Kerr modes with frequency doubling on an infinite chain of linked triangles

The a are boson annihilation operators, with no limit on the numbers n = a†a. H is the sum of h over all shifts of the site numbers by multiples of 3. Enclose the ground-state energy per cell, e₀, for
  (a) h = −8a₁†a₁ + a₂†a₂ + 2a₃†a₃ + 2a₁†²a₁² + 2a₂†²a₂² + 2a₃†²a₃² − (a₂†²a₁ + 3a₃†²a₁ + 3a₃†²a₂ + 3a₄†²a₃ + h.c.)
  (b) h = −2a₁†a₁ − 2a₂†a₂ + 6a₃†a₃ + 3a₁†²a₁² + a₂†²a₂² + a₃†²a₃² − (a₂†²a₁ + 3a₃†²a₁ + a₃†²a₂ + 3a₄†²a₃ + h.c.)
  (c) h = 6a₁†a₁ − 2a₂†a₂ + 6a₃†a₃ + 2a₁†²a₁² + 3a₂†²a₂² + 2a₃†²a₃² − (6a₂†²a₁ + 6a₃†²a₁ + 4a₃†²a₂ + a₄†²a₃ + h.c.)
  (d) h = a₂†a₂ + 3a₁†²a₁² + a₂†²a₂² + 2a₃†²a₃² − (2a₂†²a₁ + 2a₃†²a₁ + 6a₃†²a₂ + 2a₄†²a₃ + h.c.)

Bounds are rounded outwards (lower ones down, upper ones up). Percentages come from the rounded numbers as printed.

(a) With |A|² = A†A, put each term that changes the n's into a square:
  (1/6)|3a₁ − 2a₂²|² = (3/2)a₁†a₁ + (2/3)a₂†²a₂² − (a₂†²a₁ + h.c.)
  |3a₁ − a₃²|² = 9a₁†a₁ + a₃†²a₃² − (3a₃†²a₁ + h.c.)
  (3/4)|4a₂ − a₃²|² = 12a₂†a₂ + (3/4)a₃†²a₃² − (3a₃†²a₂ + h.c.)
  |3a₃ − a₄²|² = 9a₃†a₃ + a₄†²a₄² − (3a₄†²a₃ + h.c.)
Since a†²a² = n(n − 1), what is left, up to shifts, is a function of each whole number n:
  n₁(n₁ − 1) − (37/2)n₁ ≥ −95, at n₁ = 10
  (4/3)n₂(n₂ − 1) − 11n₂ ≥ −85/3, at n₂ = 5
  (1/4)n₃(n₃ − 1) − 7n₃ ≥ −105/2, at n₃ = 14
The squares are nonnegative, so adding all this gives e₀ ≥ −1055/6 ≥ −175.8334.

For an upper bound, take coherent states with α = (3, 2, 3) in every cell, which replace each a and a† by its α. Then ⟨h⟩ = −8·9 + 4 + 2·9 + 2·81 + 2·16 + 2·81 − 2·12 − 6·27 − 6·18 − 6·27 = −150.

Hence −175.8334 ≤ e₀ ≤ −150, a gap of 17% of the trial energy's depth below the vacuum (at 0).

(b) Take
  (1/2)|2a₁ − a₂²|² = 2a₁†a₁ + (1/2)a₂†²a₂² − (a₂†²a₁ + h.c.)
  (3/4)|4a₁ − a₃²|² = 12a₁†a₁ + (3/4)a₃†²a₃² − (3a₃†²a₁ + h.c.)
  (1/4)|4a₂ − a₃²|² = 4a₂†a₂ + (1/4)a₃†²a₃² − (a₃†²a₂ + h.c.)
  (3/2)|2a₃ − a₄²|² = 6a₃†a₃ + (3/2)a₄†²a₄² − (3a₄†²a₃ + h.c.)
What is left, up to shifts, is
  (3/2)n₁(n₁ − 1) − 16n₁ ≥ −51, at n₁ = 6
  (1/2)n₂(n₂ − 1) − 6n₂ ≥ −21, at n₂ = 6
  nothing on site 3
So e₀ ≥ −72.

For an upper bound, take coherent states with α = (2.4, 2.4, 3) in every cell. Then ⟨h⟩ = −2·5.76 − 2·5.76 + 6·9 + 3·33.1776 + 33.1776 + 81 − 2·13.824 − 6·21.6 − 2·21.6 − 6·17.28 = −59.4576.

Hence −72 ≤ e₀ ≤ −59.4576, a gap of 21% of the trial energy's depth below the vacuum (at 0).

(c) Take
  2|3a₁ − a₂²|² = 18a₁†a₁ + 2a₂†²a₂² − (6a₂†²a₁ + h.c.)
  |6a₁ − a₃²|² = 36a₁†a₁ + a₃†²a₃² − (6a₃†²a₁ + h.c.)
  |4a₂ − a₃²|² = 16a₂†a₂ + a₃†²a₃² − (4a₃†²a₂ + h.c.)
  (1/6)|6a₃ − a₄²|² = 6a₃†a₃ + (1/6)a₄†²a₄² − (a₄†²a₃ + h.c.)
What is left, up to shifts, is
  (11/6)n₁(n₁ − 1) − 48n₁ ≥ −1015/3, at n₁ = 14
  n₂(n₂ − 1) − 18n₂ ≥ −90, at n₂ = 9
  nothing on site 3
So e₀ ≥ −1285/3 ≥ −428.3334.

For an upper bound, take coherent states with α = (3.4, 3.2, 4) in every cell. Then ⟨h⟩ = 6·11.56 − 2·10.24 + 6·16 + 2·133.6336 + 3·104.8576 + 2·256 − 12·34.816 − 12·54.4 − 8·51.2 − 2·46.24 = −333.952.

Hence −428.3334 ≤ e₀ ≤ −333.952, a gap of 28% of the trial energy's depth below the vacuum (at 0).

(d) Take
  (1/3)|6a₁ − a₂²|² = 12a₁†a₁ + (1/3)a₂†²a₂² − (2a₂†²a₁ + h.c.)
  (1/3)|6a₁ − a₃²|² = 12a₁†a₁ + (1/3)a₃†²a₃² − (2a₃†²a₁ + h.c.)
  (3/2)|4a₂ − a₃²|² = 24a₂†a₂ + (3/2)a₃†²a₃² − (6a₃†²a₂ + h.c.)
  |2a₃ − a₄²|² = 4a₃†a₃ + a₄†²a₄² − (2a₄†²a₃ + h.c.)
What is left, up to shifts, is
  2n₁(n₁ − 1) − 24n₁ ≥ −84, at n₁ = 6
  (2/3)n₂(n₂ − 1) − 23n₂ ≥ −210, at n₂ = 18
  (1/6)n₃(n₃ − 1) − 4n₃ ≥ −26, at n₃ = 12
So e₀ ≥ −320.

For an upper bound, take coherent states with α = (2.5, 4, 4) in every cell. Then ⟨h⟩ = 16 + 3·39.0625 + 256 + 2·256 − 4·40 − 4·40 − 12·64 − 4·25 = −286.8125.

Hence −320 ≤ e₀ ≤ −286.8125, a gap of 12% of the trial energy's depth below the vacuum (at 0).